Random isotopes in a harmonic kagome lattice: the zero-point energy

Atoms of mass 1 on the infinite kagome lattice (corner-sharing triangles) have one displacement x each. A site has 4 neighbours. A bond costs ½K(x_i − x_j)², with K = 1. Independently, with probability 1/2, each atom has its mass multiplied by 1/9.
Bound the quantum ground-state energy per atom, e, with ħ = 1.

Bounds and ranges, including those in percent, are rounded outwards (lower ends down, upper ends up). Gaps and other percentages come from the printed bounds.

Let ξ = 1 or 9 be the factor on an atom's inverse mass, so that ξ_k = ⟨ξᵏ⟩ = 5, 41, 365, 3281, 29525. With D the force-constant matrix in mass-weighted coordinates, e = ½ tr √D per atom. This is 0.9534 to 0.9535 if every ξ = 1, and 2.8603 to 2.8605 if every ξ = 9. It is jointly concave in the ξ's and, as a trace norm, jointly convex in their square roots. By Jensen's inequality, the uniform crystal with ξ = 5 gives e ≤ 2.133, and that with ξ = 4 = ⟨√ξ⟩² gives e ≥ 1.906. The latter is also the energy of two pure domains, up to rounding.

At most μ₀ = 1 mode per atom can have ω > 0. The moments μ_k = tr Dᵏ per atom are sums over closed walks on the atoms. Staying has the weight 4/m, and stepping along a bond −K/m. Using one atom j times brings a factor ξ_j:
μ₁ = 4ξ₁ = 20
μ₂ = 16ξ₂ + 4ξ₁² = 756
μ₃ = 64ξ₃ + 48ξ₁ξ₂ − 4ξ₁³ = 32700
μ₄ = 256ξ₄ + 256ξ₁ξ₃ + 132ξ₂² − 40ξ₁²ξ₂ = 1488028
μ₅ = 1024ξ₅ + 1280ξ₁ξ₄ + 1360ξ₂ξ₃ − 80ξ₁²ξ₃ − 100ξ₁ξ₂² − 40ξ₁³ξ₂ = 69808900

Now 2e sums ω over the modes, and μ_k sums ω²ᵏ. By Hölder's inequality, e ≤ ½√(μ₀μ₁) ≤ 2.2361 and e ≥ ½√(μ₁³/μ₂) ≥ 1.6265. Polynomials that are nonnegative for ω ≥ 0 and have no odd power beyond ω, summed over the modes, do better:
(ω − 2)²(ω − 7)²(ω² + 18ω + 95) = ω⁶ − 120ω⁴ + 6015ω² − 20412ω + 18620 ≥ 0, so 40824e ≤ 18620μ₀ + 6015μ₁ − 120μ₂ + μ₃, or e ≤ 1.9817.
ω(ω − 4)²(ω − 7)²(149ω³ + 3278ω² + 25589ω + 74536) = 149ω⁸ − 20154ω⁶ + 987029ω⁴ − 25852400ω² + 58436224ω ≥ 0, so 116872448e ≥ 25852400μ₁ − 987029μ₂ + 20154μ₃ − 149μ₄, or e ≥ 1.7812.

Such polynomials with n double roots need the moments up to μ_2n, and the best roots are Gauss nodes. The moments are exact, from an expansion in the fluctuations of ξ with the listed number of terms.
n | μ_2n/μ_(2n−1) | terms | e ≥ | e ≤ | gap/upper bound | seconds from n − 1 to n
2 | 45.5 | 86 | 1.784 | 1.972 | 9.5% | 0.003
3 | 47.9 | 461 | 1.866 | 1.938 | 3.7% | 0.004
4 | 49.3 | 2321 | 1.895 | 1.931 | 1.9% | 0.008
5 | 50.1 | 11349 | 1.9043 | 1.9268 | 1.2% | 0.04
6 | 50.7 | 54464 | 1.9097 | 1.9244 | 0.76% | 0.4
8 | 51.5 | 1178443 | 1.9164 | 1.9228 | 0.33% | 6
In all, 1.9164 ≤ e ≤ 1.9228.

The random mixture lies 0.4% to 0.9% above two pure domains, so zero-point motion strictly favours demixing. At other probabilities, with n = 7 or the domains for the lower bound:
probability | μ₁ | μ₂ | e ≥ | e ≤ | excess over domains
0.1 | 7.2 | 156.96 | 1.1440 (domains) | 1.1508 | at most 0.59%
0.25 | 12 | 372 | 1.4333 | 1.4428 | 0.2% to 0.9%
0.75 | 28 | 1172 | 2.3899 | 2.3967 | 0.2% to 0.6%
0.9 | 32.8 | 1436.96 | 2.6722 | 2.6765 | 0.08% to 0.26%